Bosons with density-assisted hopping on the comb at filling 1/2

Each site of the infinite comb (a backbone of A sites, each with one B site hanging from it) holds any number of bosons, n = b†b. An A site (1/2 of all) has 2 backbone bonds and 1 tooth bond, and a B site has 1 tooth bond.
H = −Σ_backbone K_ij − ¼ Σ_tooth K_ij + Σ u_i, with K_ij = b_i†b_j + 0.2b_i†(n_i + n_j)b_j + h.c. and u = 3n(n − 1).
Bound e, the lowest energy per site at mean density ⟨n⟩ = 1/2.

Bounds and percentage ranges are rounded outwards (lower ends down, upper ends up). Gaps and other percentages come from the printed numbers.

Anderson's bound writes H as a sum of overlapping cluster Hamiltonians h, each at least its lowest level. A chemical potential handles the density: replacing u by v = u + 0.8n shifts e by 0.4. Each h conserves N = Σ n, so small N can be diagonalized (levels at or near the minimum are rounded down, to certified floors). For the tail of large N, h is bounded by a sum of one-site floors, since K_ij ≤ κ_i + κ_j with κ = 0.8n + 0.4n².
A backbone bond has h = −K₁₂ + (4/9)(v₁ + v₂). On |1, 1⟩, |2, 0⟩ (symmetrized) it is [32/45, −2.4; −2.4, 152/45]. For N = 0…2 the lowest levels are 0, −0.644, −0.7011. For whole n the floor is (14/15)n² − (16/9)n ≥ n − 83/45 on each end, so h ≥ N − 166/45, which is at least −0.6889 from N = 3 on.
A tooth bond, from A to B, has h = −¼K₁₂ + (1/9)v₁ + v₂. On |0, 2⟩, |1, 1⟩, |2, 0⟩ it is [7.6, −0.3√2, 0; −0.3√2, 8/9, −0.3√2; 0, −0.3√2, 38/45]. For N = 0…2 the lowest levels are 0, 0.01, 0.43. For whole n the floor is (7/30)n² − (4/9)n ≥ 0.3n − 5/9 on A and 2.9n² − 2.4n ≥ 0.3n on B, so h ≥ 0.3N − 5/9, which is at least 0.0444 from N = 2 on.
So e ≥ −0.4 + 1/2 × (−0.7011) + 1/2 × 0 ≥ −0.751.

For the star of bonds around an A site, let h be 0.57u + 0.12n at the centre, plus the mean of 0.43u + 0.3n − K over its 2 backbone neighbours, plus u + 0.42n − 0.25K for its tooth neighbour. For N = 0…6 the lowest levels are 0, −0.604, −0.868, −0.8692, −0.567, 0.048, 1.016. For whole n the floor is 1.21n² − 2.59n ≥ 1.2n − 2.74 on the centre, 0.445n² − 0.895n ≥ 1.2n − 2.41 on each of 2 tips and 2.9n² − 2.78n ≥ 1.2n − 1.08 on one tip, so h ≥ 1.2N − 8.64, which is at least −0.24 from N = 7 on. The stars add up to H with u replaced by u + 0.42n, so e ≥ −0.21 + 1/2 × (−0.8692) ≥ −0.645.

Trial states bound e from above. The best Gutzwiller product of one-site states that was found has probabilities P(0), P(1), … ≈ 0.345, 0.567, 0.084, 0.004, <0.001, … with |⟨b⟩| = 0.78 on A, and 0.748, 0.251, 0.001, <0.001, … with |⟨b⟩| = 0.45 on B. From its unrounded amplitudes, on-site energy 0.291 and hopping −0.829 give e ≤ −0.538. Products of clusters of 2 and 1 sites, holding 1/2 of the backbone bonds, give −0.554. Matrix-product states of bond dimension 2, 4, 8 and 12 give −0.583, −0.590, −0.591 and −0.591.

In the table, a cluster's bonds first have equal weights within a class, each with its share of its ends. Then each u, n and bond gets its own weight. The chemical potential is optimized for every entry. Sectors up to the listed N (lower for a row's smaller clusters) are certified one by one, on symmetric states, which hold the lowest level by Perron–Frobenius. A double star is a bond and every bond that touches it. A ball of radius 2 has the sites within two steps of one, and their bonds. An asterisk means that the tail's floor is reached, so a higher N could do better. Gaps from the reweighted bounds to −0.591 are relative to T = 0.857, the size of the hopping energy in the matrix-product state.
clusters | sites | N ≤ | states in the largest sector | e ≥ (equal) | e ≥ (reweighted) | gap | seconds
bonds | 2, 2 | 24 | 25 | −0.748 | −0.718* | 15% | 0.2
stars | 4 | 6 | 50 | −0.647 | −0.645 | 6.3% | 0.1
sections 2 sites long | 4 | 6 | 44 | −0.708 | −0.708 | 14% | 0.04
sections 3 sites long | 6 | 9 | 1036 | −0.646 | −0.644 | 6.2% | 0.4
double stars | 6, 4 | 9 | 1001 | −0.637 | −0.623 | 3.7% | 0.5
sections 4 sites long | 8 | 11 | 15912 | −0.626 | −0.623 | 3.7% | 2
balls of radius 2 | 8, 4 | 14 | 58410 | −0.630 | −0.613 | 2.6% | 11

Once averaged over the lattice's symmetries, a state has the same ⟨n⟩, ⟨u⟩ and ⟨K⟩ throughout each class, and reweighting exploits that. The optimum of the equally weighted balls of radius 2 has these uncertified averages (leaving out a cluster whose bonds' best weights are nearly 0, where any missing share lies):
part | averages | its best share of the class's u or K
α: 1 A site of degree 3 | ⟨n⟩ = 0.75, ⟨u⟩ = 0.45 | 0.36
β: 2 A sites of degree 3 | ⟨n⟩ = 0.77, ⟨u⟩ = 0.47 | 0.51
γ: 1 B site of degree 1 | ⟨n⟩ = 0.16, ⟨u⟩ = 0.002 | 0.41
δ: 2 A sites of degree 1 | ⟨n⟩ = 0.82, ⟨u⟩ = 0.51 | 0.12
ε: 2 B sites of degree 1 | ⟨n⟩ = 0.16, ⟨u⟩ = 0.002 | 0.59
2 backbone bonds α–β | ⟨K⟩ = 1.45 | 0.69
1 tooth bond α–γ | ⟨K⟩ = 0.66 | 0.40
2 backbone bonds β–δ | ⟨K⟩ = 1.60 | 0.30
2 tooth bonds β–ε | ⟨K⟩ = 0.68 | 0.59
After reweighting, ⟨u⟩ = 0.53 on A sites, ⟨u⟩ = 0.003 on B sites, ⟨K⟩ = 1.58 on backbone bonds and ⟨K⟩ = 0.74 on tooth bonds. Leaving the weights of n, of u or of the bonds unoptimized gives −0.617, −0.625 or −0.626. With all weights free, also making equivalent sites agree on every P(n) up to n = 4 adds nothing visible. Thus −0.613 ≤ e ≤ −0.591, and the Gutzwiller bound is too high by 6.1% to 8.8% of T.

With the hopping scaled by s, using reweighted double stars:
s | e ≥ | Gutzwiller e ≤ | its largest |⟨b⟩|
1/4 | −0.111 | −0.088 | 0.56
1/2 | −0.249 | −0.203 | 0.63
3/4 | −0.419 | −0.351 | 0.71
5/4 | −0.863 | −0.765 | 0.85
As e is concave in s, the true hopping energy at s = 1 is at least (−0.863 + 0.591)/0.25 = −1.088 and at most (−0.591 + 0.419)/0.25 = −0.688.